Onsager's bound for 14 ions in a round harmonic trap

14 classical point ions move in three dimensions: 2 of kind A (charge q = 1, stiffness s = 1) and 12 of kind B (charge q = 1, stiffness s = 2). A pair at distance r has the energy qq′/r, and the trap gives each particle qsρ²/2, where ρ is its distance from the centre. A charge 4 of the same sign is fixed at the centre. Enclose the lowest energy E₀.

Bounds are rounded outwards (lower ones down, upper ones up). Percentage gaps come from the printed bounds.

Onsager's idea is to smear each charge over a ball of radius a. By Newton's theorem that can only lower the repulsions, and it adds the self-energy 3q²/(5a). The result is a charged fluid, whose energy is convex in its density, so it can't lie below the fluid's equilibrium.

The fluid. A layer that encloses the charge y balances at ρ³ = y/s, and adds (3/2)(sy²)^(1/3) per unit charge, whose integral is 0.9(sy⁵)^(1/3). Stiffer kinds lie inside, with empty gaps between them.
kind | y | ρ | energy
B | 4 to 16 | 1.26 to 2 | 103.77
A | 16 to 18 | 2.52 to 2.621 | 19.83
The total is 123.60.

Smearing also raises a particle's trap energy by (3/10)qsa². The two costs are least at a³ = q/s, when the ball has the fluid's density, and then total 0.9q²/a. The table uses the unrounded a.
kind | a | cost each | cost in all
A | 1 | 0.9 | 1.80
B | 0.7937 | 1.13393 | 13.61
Subtracting 15.41 gives E₀ ≥ 108.19.

The best of 300 numerical descents gives 108.19 ≤ E₀ ≤ 110.25. Its particles lie at these ρ:
kind | fluid | crystal | 2a | median distance to the nearest particle of any kind
A | 2.52–2.62 | 2 at 2.34 | 2.00 | 1.72
B | 1.26–2.00 | 12 at 1.58–1.64 | 1.59 | 1.52

Overlapping balls account for under 0.1% of the gap (uncertified, from unrounded values): 4 AB pairs within 1.79, the closest at 1.72 (under 0.1%) and 8 BB pairs within 1.59, the closest at 1.50 (under 0.1%). The rest is the smeared crystal's energy above the fluid's. Relative to the correlation energy, 13.35, by which the crystal undercuts the 123.60 of the fluid, the gap is 15%. Other shapes, each at its best size, do no better:
smearing | lower bound | gap
hollow spheres | 107.42 | 21%
Gaussian clouds | 107.67 | 19%
balls of one radius, 0.814 | 108.11 | 16%

By the virial theorem the trap holds a third of E₀, so in any ground state its energy is between 36.06 and 36.75.